Order of two Bloch levels at M in a hexagonal lattice with space group P622

A particle in the infinite continuum has H = −∇² + V, with

V = 0.2 C₁ + 0.1 C₂ − 0.1 C₃ + 0.1 C₄
C₁ = cos x + cos y + cos(x − y)
C₂ = [cos x + cos y + cos(x − y)] cos z
C₃ = cos(2x − y) + cos(x − 2y) + cos(x + y)
C₄ = [cos(3x − 2y) − cos(3x − y) − cos(2x − 3y) + cos(2x + y) + cos(x − 3y) − cos(x + 2y)] sin z

The coordinates are the phases bᵢ·r of the cell's reciprocal basis, so ∇² = ∂x² + ∂x∂y + ∂y² + 1.5∂z², with energies in units of ħ²b₁²/2m. Reciprocal vectors G = (h, j, l) have integer entries, and |G|² = h² + hj + j² + 1.5l².

At Bloch vector k = (1/2, 0, 0), sector A is odd under (x, y, z) → (−x, −x + y, −z) and (−x, −y, z). Sector B is even under (−x, −x + y, −z) and (−x, −y, z). Bound their lowest levels, E_A and E_B, and Δ = E_B − E_A.

Bounds are rounded outwards (lower ones down, upper ones up), and each term in a sum's upper bound is rounded up. Percentages, and bounds on Δ for this V, come from the printed numbers.

Term by term V ≥ −(0.2×3 + 0.1×3 + 0.1×3 + 0.1×6) = −1.8, and subdividing the cell proves V ≥ v = −0.751.

Sector A has symmetrized waves of kinetic energy 0.25, 1.75, 1.75, …, of which 14 are needed.

function | kinetic energy t | mean square
f₁ = sin(x/2) | 0.25 | 1/2
f₂ = sin(3x/2 − y) + sin(x/2 + y) | 1.75 | 1
f₃ = sin(x/2) cos z | 1.75 | 1/4
f₄ = sin(3x/2) | 2.25 | 1/2
f₅ = sin(3x/2 − y) cos z + sin(x/2 + y) cos z | 3.25 | 1/2
f₆ = sin(3x/2 − 2y) − sin(x/2 − 2y) | 3.25 | 1
f₇ = sin(3x/2) cos z | 3.75 | 1/4
f₈ = sin(5x/2 − y) + sin(3x/2 + y) | 4.75 | 1
f₉ = sin(5x/2 − y) sin z − sin(3x/2 + y) sin z | 6.25 | 1/2
f₁₀ = sin(5x/2 − 2y) sin z − sin(x/2 + 2y) sin z | 6.75 | 1/2
f₁₁ = sin(3x/2 − 3y) sin z | 8.25 | 1/4
f₁₂ = sin(5x/2 − 3y) sin z + sin(x/2 − 3y) sin z | 9.25 | 1/2
f₁₃ = sin(7x/2 − 2y) sin z − sin(3x/2 + 2y) sin z | 10.75 | 1/2
f₁₄ = sin(7x/2 − y) sin z − sin(5x/2 + y) sin z | 11.25 | 1/2

C₁f₁ = −(1/2) f₁ + (1/2) f₂ + (1/2) f₄
C₂f₁ = −(1/2) f₃ + (1/2) f₅ + (1/2) f₇
C₃f₁ = −(1/2) f₂ + (1/2) f₆ + (1/2) f₈
C₄f₁ = (1/2) f₉ − (1/2) f₁₀ + f₁₁ − (1/2) f₁₂ + (1/2) f₁₃ − (1/2) f₁₄
Vf₁ = −0.1 f₁ + 0.15 f₂ − 0.05 f₃ + 0.1 f₄ + 0.05 f₅ − 0.05 f₆ + 0.05 f₇ − 0.05 f₈ + 0.05 f₉ − 0.05 f₁₀ + 0.1 f₁₁ − 0.05 f₁₂ + 0.05 f₁₃ − 0.05 f₁₄

So f₁ has energy θ = 0.25 − 0.1 = 0.15, and squared couplings (after normalization) w₂ = 0.15²×2 = 0.045, w₃ = 0.05²/2 = 0.00125, w₄ = 0.1² = 0.01, w₅ = 0.05² = 0.0025, w₆ = 0.05²×2 = 0.005, w₇ = 0.05²/2 = 0.00125, w₈ = 0.05²×2 = 0.005, w₉ = 0.05² = 0.0025, w₁₀ = 0.05² = 0.0025, w₁₁ = 0.1²/2 = 0.005, w₁₂ = 0.05² = 0.0025, w₁₃ = 0.05² = 0.0025 and w₁₄ = 0.05² = 0.0025. W = V − v is nonnegative with mean 0.651 in f₁, so Cauchy–Schwarz gives W ≥ |Wf₁⟩⟨Wf₁|/⟨f₁, Wf₁⟩ (Aronszajn). This rank-one term lifts the lowest level of −∇² + v from −0.501 to at least E, for any E between that and the next level, 0.999, at which Σ w/(t + v − E) ≤ 0.651²/(E + 0.501) − 0.651. At E = 0.09 the left side is 0.04625/0.909 + 0.01/1.409 + 0.0075/2.409 + 0.00125/2.909 + 0.005/3.909 + 0.0025/5.409 + 0.0025/5.909 + 0.005/7.409 + 0.0025/8.409 + 0.0025/9.909 + 0.0025/10.409 ≤ 0.0509 + 0.0071 + 0.0032 + 0.0005 + 0.0013 + 0.0005 + 0.0005 + 0.0007 + 0.0003 + 0.0003 + 0.0003 = 0.0656 and the right is at least 0.066, so E_A ≥ 0.09. V averages −0.05 in f₂, so f₁ + u f₂ has energy (0.15 + 0.6 u + 3.4 u²)/(1 + 2 u²), and u = −0.095 gives E_A ≤ 0.122.

Sector B starts at t = 0.25, 0.75, 1.75, …, of which 15 are needed.

function | t | mean square
g₁ = cos(x/2) | 0.25 | 1/2
g₂ = cos(x/2 − y) | 0.75 | 1/2
g₃ = cos(3x/2 − y) + cos(x/2 + y) | 1.75 | 1
g₄ = cos(x/2) cos z | 1.75 | 1/4
g₅ = cos(3x/2) | 2.25 | 1/2
g₆ = cos(x/2 − y) cos z | 2.25 | 1/4
g₇ = cos(3x/2 − y) cos z + cos(x/2 + y) cos z | 3.25 | 1/2
g₈ = cos(3x/2 − 2y) + cos(x/2 − 2y) | 3.25 | 1
g₉ = cos(3x/2) cos z | 3.75 | 1/4
g₁₀ = cos(5x/2 − y) + cos(3x/2 + y) | 4.75 | 1
g₁₁ = cos(5x/2 − y) sin z − cos(3x/2 + y) sin z | 6.25 | 1/2
g₁₂ = cos(5x/2 − 2y) sin z − cos(x/2 + 2y) sin z | 6.75 | 1/2
g₁₃ = cos(5x/2 − 3y) sin z − cos(x/2 − 3y) sin z | 9.25 | 1/2
g₁₄ = cos(7x/2 − 2y) sin z − cos(3x/2 + 2y) sin z | 10.75 | 1/2
g₁₅ = cos(7x/2 − y) sin z − cos(5x/2 + y) sin z | 11.25 | 1/2

C₁g₁ = (1/2) g₁ + g₂ + (1/2) g₃ + (1/2) g₅
C₂g₁ = (1/2) g₄ + g₆ + (1/2) g₇ + (1/2) g₉
C₃g₁ = (1/2) g₃ + (1/2) g₈ + (1/2) g₁₀
C₄g₁ = −(1/2) g₁₁ + (1/2) g₁₂ − (1/2) g₁₃ + (1/2) g₁₄ − (1/2) g₁₅
Vg₁ = 0.1 g₁ + 0.2 g₂ + 0.05 g₃ + 0.05 g₄ + 0.1 g₅ + 0.1 g₆ + 0.05 g₇ − 0.05 g₈ + 0.05 g₉ − 0.05 g₁₀ − 0.05 g₁₁ + 0.05 g₁₂ − 0.05 g₁₃ + 0.05 g₁₄ − 0.05 g₁₅

Here θ = 0.25 + 0.1 = 0.35, and w₂ = 0.2² = 0.04, w₃ = 0.05²×2 = 0.005, w₄ = 0.05²/2 = 0.00125, w₅ = 0.1² = 0.01, w₆ = 0.1²/2 = 0.005, w₇ = 0.05² = 0.0025, w₈ = 0.05²×2 = 0.005, w₉ = 0.05²/2 = 0.00125, w₁₀ = 0.05²×2 = 0.005, w₁₁ = 0.05² = 0.0025, w₁₂ = 0.05² = 0.0025, w₁₃ = 0.05² = 0.0025, w₁₄ = 0.05² = 0.0025 and w₁₅ = 0.05² = 0.0025. Now W has mean 0.851, and E = −0.06 lies between −0.501 and −0.001. The sum is 0.04/0.059 + 0.00625/1.059 + 0.015/1.559 + 0.0075/2.559 + 0.00125/3.059 + 0.005/4.059 + 0.0025/5.559 + 0.0025/6.059 + 0.0025/8.559 + 0.0025/10.059 + 0.0025/10.559 ≤ 0.678 + 0.006 + 0.010 + 0.003 + 0.001 + 0.002 + 0.001 + 0.001 + 0.001 + 0.001 + 0.001 = 0.705, against 0.851²/0.441 − 0.851 ≥ 0.791, so E_B ≥ −0.06. V averages −0.05 in g₂, so g₁ + u g₂ has energy (0.35 + 0.4 u + 0.7 u²)/(1 + u²), and u = −0.45 gives E_B ≤ 0.26.

So far −0.182 ≤ Δ ≤ 0.17, which leaves the order open. Now let P project on a sector's n functions of least kinetic energy, listed above or not. Ritz's upper bound ignores the rest. Schur's lower bound keeps the couplings to them, but lowers V to −0.751 among them. Aronszajn's lowers W = V + 0.751 ≥ 0 to WP(PWP)⁻¹PW, and also bounds the second level, which Temple's inequality needs.

sector | n | Ritz (upper) | Schur | Aronszajn | Temple | (upper − best lower)/splitting | time
A | 1 | 0.150 | 0.085 | 0.090 | 0.046 | 46% | 4 ms
A | 3 | 0.121 | 0.106 | 0.106 | 0.087 | 12% | 5 ms
A | 8 | 0.1137 | 0.1088 | 0.1088 | 0.0954 | 3.8% | 5 ms
A | 20 | 0.1108 | 0.1093 | 0.1093 | 0.1023 | 1.2% | 15 ms
A | 46 | 0.1094284 | 0.1094185 | 0.1094185 | 0.1093273 | 0.0076% | 32 ms
A | 103 | 0.10941921 | 0.10941896 | 0.10941896 | 0.10941526 | 0.00019% | 79 ms
B | 1 | 0.35 | −0.10 | −0.06 | −0.93 | 317% | 7 ms
B | 4 | 0.260 | 0.230 | 0.232 | 0.134 | 22% | 13 ms
B | 9 | 0.2432 | 0.2383 | 0.2384 | 0.1917 | 3.7% | 12 ms
B | 22 | 0.23987 | 0.23886 | 0.23887 | 0.22102 | 0.77% | 23 ms
B | 49 | 0.238979 | 0.238936 | 0.238936 | 0.237888 | 0.033% | 38 ms
B | 112 | 0.23893829 | 0.23893809 | 0.23893809 | 0.23892867 | 0.00015% | 86 ms

Hence 0.12951888 ≤ Δ ≤ 0.12951933, and A is lower. Among all the levels at this k (uncertified), E_A is band 1 and E_B is band 2.

First-order perturbation theory gives Δ = 0.2. Second order gives 0.15 − 0.04625/1.5 − 0.01/2 − 0.0075/3 − 0.00125/3.5 − 0.005/4.5 − 0.0025/6 − 0.0025/6.5 − 0.005/8 − 0.0025/9 − 0.0025/10.5 − 0.0025/11 ≈ 0.1080 for A, which is provably too low, by about 1.1% of |Δ|. For B it gives 0.35 − 0.04/0.5 − 0.00625/1.5 − 0.015/2 − 0.0075/3 − 0.00125/3.5 − 0.005/4.5 − 0.0025/6 − 0.0025/6.5 − 0.0025/9 − 0.0025/10.5 − 0.0025/11 ≈ 0.2528, which is provably too high, by about 11% of |Δ|.

By Hellmann–Feynman, ⟨C⟩ is a level's slope in that term's amplitude. The means in the converged states are uncertified, and the last column is proved.

term | mean in f₁ | in state A | in g₁ | in state B | Δ without the term
C₁ | −1/2 | −0.72 | 1/2 | −0.44 | [−0.00236, −0.00235]
C₂ | 0 | −0.05 | 0 | −0.06 | [0.129, 0.130]
C₃ | 0 | 0.27 | 0 | 0.23 | [0.124, 0.125]
C₄ | 0 | −0.04 | 0 | −0.04 | [0.129, 0.130]

Removing C₁ reverses the order.